Free energy of the Ising antiferromagnet on the Union Jack lattice with two types of bond

The infinite Union Jack lattice has sites A and B in each cell (x,y). With a bare letter meaning cell 0, the bonds of type 1 are the translates of A–A(1,0), A–B, A–B(−1,0), A–B(0,−1) and A–B(−1,−1); those of type 2 are the translates of A–A(0,1). Each site has a spin + or −, and δᵢⱼ is 1 for equal spins and 0 otherwise. The Boltzmann weight has a factor (10/11)^δᵢⱼ for each bond of type 1 and (1/2)^δᵢⱼ for each bond of type 2. Up to a shift of the energy's zero, that is H = −ΣJσᵢσⱼ with βJ₁ = −0.048 and βJ₂ = −0.347. Z sums these weights on a box of N sites with free boundaries. Bound p = lim (ln Z)/N, which is −βf per site.

Bounds are rounded outwards (lower ones down, upper ones up). Gaps and percentages come from the printed numbers.

The best product state found is uniform. By Gibbs–Bogoliubov, p is at least any state's entropy plus its mean log weight, here ln 2 + (5/4) ln(10/11) + (1/4) ln(1/2), so p ≥ 0.4007.

Order the sites by y, then x, then letter, and write the weight as a product of one factor W per site, which depends on that site and on a few earlier ones, its shield. Summing over the last site turns its W into a number R(shield), and so on backwards, so each site multiplies Z by between min R and max R. Moving a positive factor from some sites in one W to their translates in another leaves p unchanged, and can make R more even. Each site is numbered 0, and its shield 1, 2, … is the first k of its list, but always includes those before the semicolon, with which it interacts.
A: B(−1,0), A(−1,0), B(0,−1), A(0,−1), B(−1,−1); A(1,−1), B(1,−1), A(2,−1), B(−2,0), A(−2,0), B(2,−1), A(3,−1)
B: A; A(1,−1), B(1,−1), B(0,−1), B(−1,0), A(2,−1), A(−1,0), B(2,−1), A(3,−1), B(−2,0), A(−2,0), B(3,−1)
Shield states are listed up to reversing all spins.

With nothing moved, only the sites that interact with site 0 matter.
A: W = (10/11)^(δ₀₁ + δ₀₂ + δ₀₃ + δ₀₅) · (1/2)^δ₀₄, so R(+++++) = 0.342 + 1 = 1.342, R(++++−) = R(++−++) = R(+−+++) = R(+−−−−) = 0.376 + 0.909 = 1.285, R(+++−+) = 0.683 + 0.500 = 1.183, R(+++−−) = R(++−−+) = R(+−+−+) = R(+−−+−) = 0.751 + 0.455 = 1.206, and otherwise R = 1.240.
B: W = (10/11)^δ₀₁, and R = 10/11 + 1 = 21/11 always.
Hence, rounding outwards, 1.183 × 21/11 ≤ e^(2p) ≤ 1.342 × 21/11, and 0.407 ≤ p ≤ 0.471.

At k = 1, move factors from 4,5 of A to 0,1 of A and 3,4 of A to 0,1 of B.
A: W = (10/11)^(δ₀₁ + δ₀₂ + δ₀₃ + δ₀₅) · (1/2)^δ₀₄ · (23/22)^(δ₀₁ − δ₄₅) · (29/30)^δ₃₄, so R(+++++) = 1.255, R(++++−) = 1.258, R(+++−+) = 1.214, R(+++−−) = 1.186, R(++−++) = 1.245, R(++−+−) = 0.432 + 0.826 = 1.258, R(++−−+) = 1.199, R(++−−−) = 0.799 + 0.382 = 1.181, R(+−+++) = 1.204, R(+−++−) = 1.217, R(+−+−+) = 1.240, R(+−+−−) = 1.222, R(+−−++) = 1.204, R(+−−+−) = 1.227, R(+−−−+) = 1.235, R(+−−−−) = 1.226.
B: W = (10/11)^δ₀₁ · (30/29)^δ₀₁, and R = 300/319 + 1 = 619/319 always.
Hence, rounding outwards, 1.180 × 619/319 ≤ e^(2p) ≤ 1.259 × 619/319, and 0.414 ≤ p ≤ 0.447.

At k = 2, move factors from 4,5 of A to 0,1 of A; 1,4 of A to 0,2 of B and 3,4 of A to 0,1 of B.
A: W = (10/11)^(δ₀₁ + δ₀₂ + δ₀₃ + δ₀₅) · (1/2)^δ₀₄ · (27/26)^(δ₀₁ − δ₄₅) · (49/50)^δ₁₄ · (32/33)^δ₃₄, so R(+++++) = 0.325 + 0.915 = 1.240, R(++++−) = 1.235, R(+++−+) = 1.209, R(+++−−) = 1.189, R(++−++) = 1.226, R(++−+−) = 1.230, R(++−−+) = 1.197, R(++−−−) = 1.187, R(+−+++) = 1.189, R(+−++−) = 1.193, R(+−+−+) = 1.235, R(+−+−−) = 1.224, R(+−−++) = 0.405 + 0.780 = 1.185, R(+−−+−) = 1.199, R(+−−−+) = 1.233, R(+−−−−) = 1.232.
B: W = (10/11)^δ₀₁ · (50/49)^δ₀₂ · (33/32)^δ₀₁, so R(++) = 375/392 + 1 = 767/392, R(+−) = 15/16 + 50/49 = 1535/784.
Hence, rounding outwards, 1.184 × 767/392 ≤ e^(2p) ≤ 1.240 × 1535/784, and 0.420 ≤ p ≤ 0.444.

Next, arbitrary moved factors are optimized for each side separately, the lower one by a local search. The upper bound is then the Markov entropy decomposition, which replaces the entropy per site by that of a site given its shield. Gaps are relative to Δ = p − 0.4007, the gain over uniformly random states, which is 0.0316 at the midpoint of the best bounds.
k | shield states | p ≥ | p ≤ | gap/Δ | time
1 | 17 | 0.423 | 0.442 | 60% | 0.06 s
2 | 18 | 0.423 | 0.442 | 60% | 0.06 s
3 | 20 | 0.423 | 0.441 | 57% | 0.08 s
4 | 24 | 0.423 | 0.441 | 57% | 0.07 s
6 | 64 | 0.4309 | 0.4337 | 8.9% | 0.09 s
8 | 256 | 0.43194 | 0.43272 | 2.5% | 0.1 s
10 | 1,024 | 0.43226 | 0.43241 | 0.47% | 0.7 s
12 | 4,096 | 0.432316 | 0.432358 | 0.13% | 10 s

The Bethe approximation, 0.43301, lies 2.1% of Δ above the best upper bound. At k = 8, the upper bound is 0.471 with nothing moved, no better with one-site factors, 0.43277 with pairs, no better with triples and 0.43272 with four-site factors, as with all factors.

The local distribution that attains the k = 12 upper bound has, uncertified, ⟨δᵢⱼ⟩ = 0.482 on type 1 and ⟨δᵢⱼ⟩ = 0.334 on type 2, against 0.500 and 0.500 in the product state. With the weight (1/2)^(δᵢⱼ) changed to w^(δᵢⱼ), the bounds on p are these.
w | product state ≥ | k = 8 ≥ | k = 8 ≤
1/5 | 0.269 | 0.3198 | 0.3218
1/3 | 0.310 | 0.3727 | 0.3739
2/5 | 0.344 | 0.39724 | 0.39824
1/2 | 0.400 | 0.43194 | 0.43272
3/5 | 0.446 | 0.46441 | 0.46502
2/3 | 0.472 | 0.48495 | 0.48546
4/5 | 0.518 | 0.52368 | 0.52400